The 3pπ level of an electron and the charges 5 and −2 at R = 4 bohr

An electron in ℝ³ has H = −½Δ − 5/r_A + 2/r_B in atomic units, with A and B fixed 4 apart. In ξ = (r_A+r_B)/4 and η = (r_B−r_A)/4, 3pπ has axial angular momentum m = 1, one node in ξ and no node in η. We enclose the 3pπ eigenvalue E.

Bounds are rounded outwards (lower ones down, upper ones up). Gaps and percentages come from the printed numbers, unless stated otherwise.

At R = 0 the level is the 3p state of charge 3, at −1/2. At large R, 3pπ becomes A's n = 3 parabolic state with n₁ = 1, n₂ = 0, at −25/18. The multipole series −25/18 + 2/R − 9/(5R²) − 18/(25R³) estimates −1.0126, without proof.

With E = −(1/8)p², 2r_Ar_B(H−E) splits into
X = −∂(ξ²−1)∂ + 1/(ξ²−1) + p²(ξ²−1) − 12ξ on ξ > 1 and Y = −∂(1−η²)∂ + 1/(1−η²) + p²(1−η²) − 28η on |η| < 1.
Let α be X's second eigenvalue, and β Y's lowest. Both grow with p, and they cancel at the p of 3pπ. So any p and λ with α ≥ λ ≥ −β prove E ≥ −(1/8)p², and the reverse inequalities prove the reverse.

For a lower bound take p = 2.85 and λ = 10.4, and put ν = 12/2p = 40/19 and x = 5.7(ξ−1). Expand in Laguerre functions, f = √x e^(−x/2) Σ cₖLₖ⁽¹⁾(x), whose squared norms go as the binomials C(k+1,1). X is the diagonal 11.4(k+1) − ν(ν−1) − 12, plus D†D with D = x d/dx + x/2 − 21/19, minus 2.85/(x+11.4). D†D is a sum of squares that link neighbouring k. The last term is −1/4 plus more squares, since f²x/(x+11.4) is the minimum of (f−d)² + xd²/11.4 over a second series d with coefficients dₖ. Dropping the squares that reach k ≥ 3 can only lower X − 10.4. It leaves a diagonal tail ≥ 20.6 and this form, exact in the proof and rounded here:
−13.58c₀² − 4.354c₁² + 27.67c₂² + (0.6053c₀ + 2c₁)² + 2(−0.3947c₁ + 3c₂)² + 0.25(c₀ − d₀)² + 0.5(c₁ − d₁)² + 0.75(c₂ − d₂)² + 0.04386(d₀ − d₁)² + 0.1316(d₁ − d₂)².
Gaussian elimination, here and below on the exact form, gives the pivots 0.294 (d₀), −13.2 (c₀), 0.669 (d₁), 0.190 (c₁), 0.804 (d₂), 12.1 (c₂). Each negative one counts an eigenvalue under λ, and with one negative pivot, α ≥ 10.4.

On series Σ (2l+1)uₗPₗ⁽¹⁾(η) of associated Legendre functions, Y + 10.4 has the form Σ C(l+1,2)[(2l+1)(l²+l−17.6)uₗ² + 28(l+2)(uₗ−uₗ₊₁)² + 8.1225(l+2)(l+3)(uₗ−uₗ₊₂)²/(2l+3)]. Dropping the squares that reach l ≥ 7 leaves a tail ≥ 38.4 and this symmetric 6×6 band matrix:
l | diagonal | to l+1 | to l+2 | pivot
1 | 56.69 | −84 | −19.49 | 56.7
2 | 315.6 | −336 | −69.62 | 191
3 | 1123 | −840 | −162.5 | 420
4 | 3116 | −1680 | −310.1 | 834
5 | 6828 | −2940 | – | 1697
6 | 9911 | – | – | 1708
With no negative pivot, β ≥ −10.4 and E ≥ −(1/8)(2.85)² ≥ −1.016.

For an upper bound keep every square, but set the coefficients with k ≥ 3 or l ≥ 7 to zero, which can only raise α and β. At p = 2.83, λ = 10.25 and ν = 600/283, X − 10.25 gives
−13.55c₀² − 4.470c₁² + 27.26c₂² + (0.6201c₀ + 2c₁)² + 2(−0.3799c₁ + 3c₂)² + 3(−1.380c₂)² + 0.25(c₀ − d₀)² + 0.5(c₁ − d₁)² + 0.75(c₂ − d₂)² + 0.04417(d₀ − d₁)² + 0.1325(d₁ − d₂)² + 0.2650d₂²,
with pivots 0.294 (d₀), −13.1 (c₀), 0.670 (d₁), 0.0576 (c₁), 0.949 (d₂), −61.5 (c₂), so α < 10.25. Y + 10.25 gives Σ C(l+1,2)[(2l+1)(l²+l−17.75)uₗ² + 28(l+2)(uₗ−uₗ₊₁)² + 8.0089(l+2)(l+3)(uₗ−uₗ₊₂)²/(2l+3)], which is about −2203 at (u₁, u₂, u₃, u₄, u₅, u₆) = (100, 60, 29, 11, 4, 1). So β < −10.25 and E < −1.001.

Keeping N Laguerre and L Legendre terms, and tuning p, gives these bounds on E. The spreads are the distances between the two bounds on α, and on β, at the true p.
N | L | α spread | β spread | lower | upper | gap/(−E) | time
0 | 0 | – | – | −2.91 | none | – | 8 ms
3 | 2 | 0.009 | 20 | −2.12 | −0.68 | 143% | 10 ms
3 | 4 | 0.009 | 4 | −1.27 | −0.97 | 30% | 10 ms
3 | 6 | 0.009 | 0.1 | −1.0117 | −1.0043 | 0.74% | 10 ms
3 | 8 | 0.009 | 0.0008 | −1.00557 | −1.00499 | 0.058% | 10 ms
4 | 8 | 0.0005 | 0.0008 | −1.005199 | −1.005126 | 0.0073% | 10 ms
5 | 10 | 4×10⁻⁵ | 2×10⁻⁶ | −1.0051385 | −1.0051362 | 0.00023% | 10 ms
6 | 10 | 3×10⁻⁶ | 2×10⁻⁶ | −1.00513704 | −1.00513675 | 2.9×10⁻⁵% | 10 ms
8 | 12 | 4×10⁻⁸ | 2×10⁻⁹ | −1.0051368104 | −1.0051368082 | 2.2×10⁻⁷% | 10 ms
The first row, with no squares, solves 8p + 6/p − 36/p² = 38.25. With long cuts but one whole group of squares omitted, the bound is −1.54 without 28(1−η) (53% too low), −1.24 without p²(1−η²) (23% too low), −1.14 without D†D (13% too low) and −1.0081 without the differences of the dₖ (0.29% too low). The estimate −1.0126 was 0.74% too low.

Uncertified, the eigenfunctions of X and Y for 3pπ have ⟨ξ⟩ = 1.622, ⟨ξ²⟩ = 2.872, ⟨η⟩ = 0.773 and ⟨η²⟩ = 0.622. So ⟨1/r_A⟩ = (1/2)(1.622 + 0.773)/(2.872 − 0.622) = 0.532, ⟨1/r_B⟩ = (1/2)(1.622 − 0.773)/(2.872 − 0.622) = 0.189. Their unrounded values give ⟨−½Δ⟩ = 1.28 and, by the virial theorem, dE/dR = −0.068.

Changing the number of ξ nodes from 1, cuts that reach a gap of 0.01% before rounding give:
level | ξ, η nodes | p | N | L | E
2pπ | 0, 0 | 4.6 | 2 | 10 | [−2.6344, −2.6342]
3pπ | 1, 0 | 2.8 | 4 | 8 | [−1.0052, −1.0051]
4pπ | 2, 0 | 2.0 | 6 | 8 | [−0.49651, −0.49648]
5pπ | 3, 0 | 1.5 | 8 | 7 | [−0.28803, −0.28799]
6pπ | 4, 0 | 1.2 | 10 | 7 | [−0.18594, −0.18592]
Written as −9/(2(n−δ)²), their midpoints have the quantum defects δ ≈ 0.693, 0.884, 0.989, 1.047 and 1.080.